Gap of a frustration-free condensate with 4 modes

N bosons with annihilators a, b, c, d have the Hamiltonian H/N, where H = 3B₁†B₁ + B₂†B₂ + B₃†B₃ + 3B₄†B₄ + 2B₅†B₅ + 3B₆†B₆ and
B₁ = 2ab − b²
B₂ = ab − bc
B₃ = ab − 2c²
B₄ = 2ac − bc
B₅ = 2ad − bd
B₆ = ad − cd
Bound the least nonzero level Δ as N → ∞.

All bounds are rounded outwards (lower ones down, upper ones up). The percentage width comes from the printed bounds.

H is a sum of positive terms hᵢⱼ, one for each pair of particles. On monomials in the creation operators it acts by differentiation, and is an integer matrix. It conserves n(d). Two particles: H = [[14,0,−12,−1,−4], [0,12,0,−6,0], [−6,0,6,0,0], [−1,−6,0,4,0], [−2,0,0,0,8]] on ab,ac,b²,bc,c²; H = [[11,−4,−3], [−4,2,0], [−3,0,3]] on ad,bd,cd; and H = 0 on any other pair. So a pair term has norm at most 19.928.

Upper bounds. A condensate φ on which every B vanishes has zero energy. Move one boson to an eigenvector of the weighted sum of ∇B∇Bᵀ/|φ|². That state is an eigenstate of H/N up to an error of order 1/√N, so each nonzero eigenvalue x is at least Δ. A search for condensates with low x gave these examples. By amplitudes a:b:c:d,
1:0:0:0 has [[0,0,0,0], [0,14,0,0], [0,0,12,0], [0,0,0,11]], x(x − 11)(x − 12)(x − 14) = 0, so Δ ≤ 11.
0:0:0:1 has [[11,−4,−3,0], [−4,2,0,0], [−3,0,3,0], [0,0,0,0]], x²(x² − 16x + 36) = 0, so Δ ≤ 8 − 2√7 ≤ 2.70850.
1:2:1:0 has [[34,−14,−6,0], [−14,8,−2,0], [−6,−2,10,0], [0,0,0,0]]/3, x²(3x² − 52x + 152) = 0, so Δ ≤ (26 − 2√55)/3 ≤ 3.723.
1:2:1:12 has [[826,−302,−222,0], [−302,152,−2,0], [−222,−2,226,0], [0,0,0,0]]/75, x²(1875x² − 30100x + 68696) = 0, so Δ ≤ 2.756.
1:2:1:2 has [[56,−22,−12,0], [−22,12,−2,0], [−12,−2,16,0], [0,0,0,0]]/5, x²(25x² − 420x + 1128) = 0, so Δ ≤ (42 − 2√159)/5 ≤ 3.357.
1:2:1:4 has [[122,−46,−30,0], [−46,24,−2,0], [−30,−2,34,0], [0,0,0,0]]/11, x²(121x² − 1980x + 4872) = 0, so Δ ≤ (90 − 2√807)/11 ≤ 3.017.

Lower bounds. H² sums products of pair terms that coincide (≥ 0), share one particle (T) or are disjoint (R ≥ 0). If T + tR ≥ κH for n particles and some fixed t, averaging over the n-subsets of N particles gives T + tR(n − 3)/(N − 3) ≥ κH(N − 2)/(n − 2). For large N the left side is at most H², so Δ ≥ κ/(n − 2). For n = 3, κ is the least generalized eigenvalue away from the zero mode. On the classes of connected states on which H acts:
a²b,a²c,ab²,abc,ac²,b³,b²c,bc²,c³: H = [[28,0,−12,−1,−4,0,0,0,0], [0,24,0,−6,0,0,0,0,0], [−12,0,34,0,0,−36,−2,−4,0], [−2,−12,0,30,0,0,−24,−2,−12], [−4,0,0,0,32,0,0,−12,0], [0,0,−12,0,0,18,0,0,0], [0,0,−2,−12,0,0,14,0,0], [0,0,−4,−1,−12,0,0,16,0], [0,0,0,−2,0,0,0,0,24]], T = [[392,0,−504,−40,−152,432,48,98,12], [0,288,0,−228,0,0,144,12,72], [−504,0,1090,28,72,−1152,−60,−112,0], [−80,−456,56,778,16,0,−624,−56,−384], [−152,0,72,8,752,0,0,−384,0], [144,0,−384,0,0,432,12,24,0], [48,144,−60,−312,0,36,274,16,72], [98,12,−112,−28,−384,72,16,240,0], [4,24,0,−64,0,0,24,0,384]], κ = 1.087
a²d,abd,acd,b²d,bcd,c²d: H = [[22,−4,−3,0,0,0], [−8,27,0,−20,−4,−4], [−6,0,26,0,−10,−6], [0,−10,0,10,0,0], [0,−4,−10,0,9,0], [0,−2,−3,0,0,14]], T = [[242,−144,−102,80,46,34], [−288,542,58,−396,−84,−76], [−204,58,468,0,−202,−156], [80,−198,0,152,22,16], [92,−84,−202,44,106,48], [34,−38,−78,16,24,114]], κ = 1.266
ad²,bd²,cd²: H = [[22,−8,−6], [−8,4,0], [−6,0,6]], T = [[292,−104,−84], [−104,40,24], [−84,24,36]], κ² − 16κ + 36 = 0, κ = 8 − 2√7
So Δ ≥ 1.08.
For n = 4, t = 1, κ is the least generalized eigenvalue away from the zero mode. On the classes of connected states on which H acts:
the 14 states connected to a³b: κ = 3.005
the 10 states connected to a³d: κ = 3.627
a²d²,abd²,acd²,b²d²,bcd²,c²d²: H = [[44,−8,−6,0,0,0], [−16,40,0,−28,−7,−4], [−12,0,40,0,−14,−12], [0,−14,0,14,0,0], [0,−7,−14,0,14,0], [0,−2,−6,0,0,20]], T + R = [[1552,−568,−420,224,140,104], [−1136,1568,188,−1064,−276,−152], [−840,188,1432,0,−556,−552], [224,−532,0,400,68,32], [280,−276,−556,136,312,144], [104,−76,−276,32,72,336]], κ = 4.501
ad³,bd³,cd³: H = [[33,−12,−9], [−12,6,0], [−9,0,9]], T + R = [[876,−312,−252], [−312,120,72], [−252,72,108]], κ² − 32κ + 144 = 0, κ = 16 − 4√7
So Δ ≥ 1.50.

Lower bounds on Δ as n grows. Knabe's version uses only the n-particle gap ε and the pair term's norm, and the other columns are κ/(n − 2):
n | largest matrix | gap ε of H ≥ | Knabe (ε − 19.928)/(n − 2) | t = 0 | t = 1 | t = 100 | seconds
3 | 9 | 2.799 | none | 1.08 | 1.08 | 1.08 | 0.04
4 | 14 | 5.213 | none | 1.18 | 1.50 | 2.70849 | 0.05
5 | 20 | 8.282 | none | 1.24 | 1.85 | 2.70849 | 0.06
7 | 35 | 16.07 | none | 1.32 | 2.41 | 2.70849 | 0.09
10 | 65 | 24.37 | 0.555 | 1.38 | 2.70849 | 2.70849 | 0.1
15 | 135 | 37.91 | 1.38 | 1.43 | 2.70849 | 2.70849 | 0.4
25 | 350 | 65 | 1.95 | 1.48 | 2.70849 | 2.70849 | 3

So 2.70849 ≤ Δ ≤ 2.70850, a width of under 0.001% of the upper bound. A worst state (uncertified) at n = 25, t = 100 has mean composition ≈0:1:3:96%, against 0:0:0:100% for the best condensate above.